Quantum Max Cut on a graph with 9 vertices and 16 edges, with weights

On 9 qubits, hᵢⱼ = (1 − SWAPᵢⱼ)/2 projects on a singlet. Bound the top eigenvalue λ of Σ w hᵢⱼ over the 16 edges:
w = 3 on 8–9
w = 2 on 1–2, 2–7, 3–7, 4–7, 5–6, 5–7
w = 1 on 1–7, 1–8, 2–3, 3–4, 4–5, 6–7, 6–9, 7–8, 7–9

Bounds are rounded outwards (lower ones down, upper ones up). Percentages come from the printed bounds, and the share of λ that the matching achieves is rounded down.

Any state's score bounds λ from below. A maximum cut, {1,3,5,7,9} | {2,4,6,8}, misses 1–7, 3–7, 5–7, 7–9, and scores 18/2 as a product state. Singlets on the matching 1–2, 4–7, 5–6, 8–9 leave 1/4 on the other edges, and score 9 + 15/4 = 12.75.

From above, a star of d edges has Σh ≤ (d+1)/2, so the positive parts of 2⟨h⟩ − 1 form a fractional matching. Its dual, yᵢ + yⱼ ≥ w with y = 3 on {9}, 3/2 on {6,7}, 1 on {1,2} and 1/2 on {3,4,5} (0 elsewhere), gives λ ≤ (24 + 9.5)/2 = 16.75.

Squares of Hermitian operators are nonnegative, and expand by h² = h and {hᵢⱼ, hᵢₖ} = (hᵢⱼ + hᵢₖ − hⱼₖ)/2. Images are under (1 6)(2 5)(3 4)(8 9).
  (5 − 4h₁₂ − 2h₁₈)² = 25 − 20h₁₂ − 12h₁₈ − 4h₂₈, weight 6, 2 images
  (7 − 5h₁₂ − 3(h₂₃ + h₂₇))² = 49 − 30h₁₂ − 21(h₂₃ + h₂₇) − 7.5(h₁₃ + h₁₇) − 4.5h₃₇, weight 9, 2 images
  (5 − (h₂₇ + h₅₇) − 3(h₃₇ + h₄₇))² = 25 − 5.5(h₂₇ + h₅₇) − 13.5(h₃₇ + h₄₇) − 1.5(h₂₃ + h₂₄ + h₃₅ + h₄₅) − 0.5h₂₅ − 4.5h₃₄, weight 19
  (9 − 4h₁₈ − h₇₈ − 7h₈₉)² = 81 − 40h₁₈ − 11.5h₇₈ − 59.5h₈₉ − 2h₁₇ − 14h₁₉ − 3.5h₇₉, weight 6, 2 images
  (3 − 2(h₁₂ + h₁₇ + h₂₇))² = 9 − 6(h₁₂ + h₁₇ + h₂₇), weight 39, 2 images
  (3 − 2(h₂₃ + h₂₇ + h₃₇))² = 9 − 6(h₂₃ + h₂₇ + h₃₇), weight 16, 2 images
  (3 − 2(h₃₄ + h₃₇ + h₄₇))² = 9 − 6(h₃₄ + h₃₇ + h₄₇), weight 38
  (3 − 2(h₇₈ + h₇₉ + h₈₉))² = 9 − 6(h₇₈ + h₇₉ + h₈₉), weight 37
The weighted sum is ≥ 0, with constant 2×6×25 + 2×9×49 + 19×25 + 2×6×81 + 2×39×9 + 2×16×9 + 38×9 + 37×9 = 4294. Dropping non-edges, each coefficient of −h should reach 312w:
  1–2, 5–6: 6×20 + 9×30 + 39×6 = 624
  1–7, 6–7: 9×7.5 + 6×2 + 39×6 = 313.5
  1–8, 6–9: 6×12 + 6×40 = 312
  2–3, 4–5: 9×21 + 19×1.5 + 16×6 = 313.5
  2–7, 5–7: 9×21 + 19×5.5 + 39×6 + 16×6 = 623.5, short by 0.5 each
  3–4: 19×4.5 + 38×6 = 313.5
  3–7, 4–7: 9×4.5 + 19×13.5 + 16×6 + 38×6 = 621, short by 3 each
  7–8, 7–9: 6×11.5 + 6×3.5 + 37×6 = 312
  8–9: 2×6×59.5 + 37×6 = 936
Since h ≤ 1, λ ≤ (4294 + 7)/312 < 13.7853.

Diagonalization certifies 13.21534 ≤ λ ≤ 13.21535. Measured from the lower end, the stars are 27% off and these squares 4.3%. At level k of a hierarchy, a semidefinite program finds the best sum of squares of degree-k polynomials in Paulis or swaps:
  Pauli level 1 (20 moments): λ ≤ 16.5866, 26% off
  swap level 1 (218 moments): λ ≤ 13.2984, 0.63% off
  Pauli level 2 (218 moments, 0.2 s): λ ≤ 13.2280, 0.096% off
  swap level 1 plus products of two edges (689 moments, 1 s): λ ≤ 13.21535, <0.001% off

Uncertified ⟨h⟩ at swap level 1 (in brackets, the top eigenstate), for one edge of each symmetry class: 0.91 (0.95) on 1–2, 0.22 (0.25) on 1–7, 0.40 (0.35) on 1–8, 0.39 (0.37) on 2–3, 0.36 (0.28) on 2–7, 0.19 (0.07) on 3–4, 0.65 (0.71) on 3–7, 0.26 (0.25) on 7–8, 0.95 (0.98) on 8–9. The relaxation puts 7.537 on the 21 pairs within {1,2,5…9}, where a total spin ≥ 1/2 allows (7 − 1)(7 + 3)/8 = 7.5. That constraint alone gives 13.2924, closing 7% of the gap.

Total spin 9/2 scores 0. For each lower total spin S, the top eigenvalue, and its bound from swap level 1 with ⟨hS²⟩ = S(S+1)⟨h⟩ imposed:
  S = 7/2, irrep [8,1], dimension 9 − 1 = 8: x/2 ≈ 6.865, where x⁴ − 26x³ + 213x² − 660x + 666 = 0; bound 6.866
  S = 5/2, irrep [7,2], dimension 36 − 9 = 27: 10.080; bound 10.101
  S = 3/2, irrep [6,3], dimension 84 − 36 = 48: 11.770; bound 12.104
  S = 1/2, irrep [5,4], dimension 126 − 84 = 42: 13.215; bound 13.296
Only S = 1/2 has a bound reaching λ.

By the printed squares alone, the matching achieves 12.75/13.7853 ≥ 92.4% of λ.